An electron in an island with two mirror planes and 13 facets

In nm, the crystal is cut out by z ≥ 0, y ≤ 2, x + y ≤ 3, x + y + z ≤ 4 and y + 2z ≤ 4, with their images under sign changes of x and y. Bound the lowest eigenvalue λ of the continuum −∇² with hard walls, and the confinement energy 38.1λ/m meV for an effective mass of m = 0.067 electron masses.

Bounds are rounded outwards (lower ones down, upper ones up). Gaps, percentages and energies in meV come from the printed bounds.

facet | copies | corners | area | distance from (0, 0, 1) | copies×area/distance
z = 0 | 1 | (−1, −2, 0), (1, −2, 0), (3, 0, 0), (1, 2, 0), (−1, 2, 0), (−3, 0, 0) | 16 | 1 | 16
y = 2 | 2 | (−1, 2, 0), (−1, 2, 1), (1, 2, 1), (1, 2, 0) | 2 | 2 | 2
x + y = 3 | 4 | (3, 0, 0), (1, 2, 0), (1, 2, 1), (3, 0, 1) | 2√2 | 3√2/2 | 16/3
x + y + z = 4 | 4 | (3, 0, 1), (1, 2, 1), (2, 0, 2) | √3 | √3 | 4
y + 2z = 4 | 2 | (−2, 0, 2), (2, 0, 2), (1, 2, 1), (−1, 2, 1) | 3√5 | 2√5/5 | 15

The volume is 16/3 + 8/3 + 8 + 4 + 4 = 24, and a ball of that volume has a lower level (Faber–Krahn), so λ ≥ 3.082. A trial state that is constant on scaled copies of the surface gives λ ≤ π²Σ(area/distance)/(3×volume) ≈ π²×42.333/(3×24.000), at most 5.803.

The section at height z has the area S = 16 for 0 ≤ z ≤ 1 and 32 − 16z for 1 ≤ z ≤ 2. By Faber–Krahn in the plane it costs at least V = (2.4048255…)²π/S, so the lowest level of −f″ + Vf is a lower bound. With each slab's least V, integrate −f″ + Vf = 3.84f downwards from f(2) = 0:

down to z | largest S | V ≥ | −f′/f
1.9 | 1.600 | 11.3 | 10.2
1.8 | 3.200 | 5.67 | 5.17
1.7 | 4.800 | 3.78 | 3.40
1.6 | 6.400 | 2.83 | 2.46
1.5 | 8.000 | 2.27 | 1.85
1.4 | 9.600 | 1.89 | 1.39
1.3 | 11.20 | 1.62 | 1.02
1.2 | 12.80 | 1.41 | 0.706
1.1 | 14.40 | 1.26 | 0.416
1 | 16.00 | 1.13 | 0.137
0.9 | 16.00 | 1.13 | −0.134
0.8 | 16.00 | 1.13 | −0.414
0.7 | 16.00 | 1.13 | −0.717
0.6 | 16.00 | 1.13 | −1.07
0.5 | 16.00 | 1.13 | −1.50
0.4 | 16.00 | 1.13 | −2.09
0.3 | 16.00 | 1.13 | −3.00
0.2 | 16.00 | 1.13 | −4.70
0.1 | 16.00 | 1.13 | −9.46
0 | 16.00 | 1.13 | −213

With no node, λ ≥ 3.84. Among states even under x → −x and y → −y, Liu's Crouzeix–Raviart bound (9232 faces) puts the first two levels above 4.27 and 7.09. Given the second, Lehmann–Goerisch turns each Ritz upper bound into a lower one, here with polynomials on 82 tetrahedra:

degree | functions | lower | upper | gap/upper | time
2 | 104 | 4.60 | 4.87 | 5.5% | 20 ms
3 | 355 | 4.7703 | 4.7785 | 0.17% | 50 ms
4 | 848 | 4.7750 | 4.7764 | 0.029% | 0.1 s
6 | 2888 | 4.77590 | 4.77609 | 0.0040% | 0.8 s

With 4.77590 ≤ λ ≤ 4.77609, the energy is 2715.84 to 2715.96 meV, of which Faber–Krahn proves 65% and the slices 80%. The lowest level that is odd under x → −x lies in [6.3054, 6.3091], by the same method, so it is 869.6 to 871.9 meV higher. The lowest level that is odd under y → −y lies in [7.9445, 7.9489], by the same method, so it is 1801.7 to 1804.4 meV higher.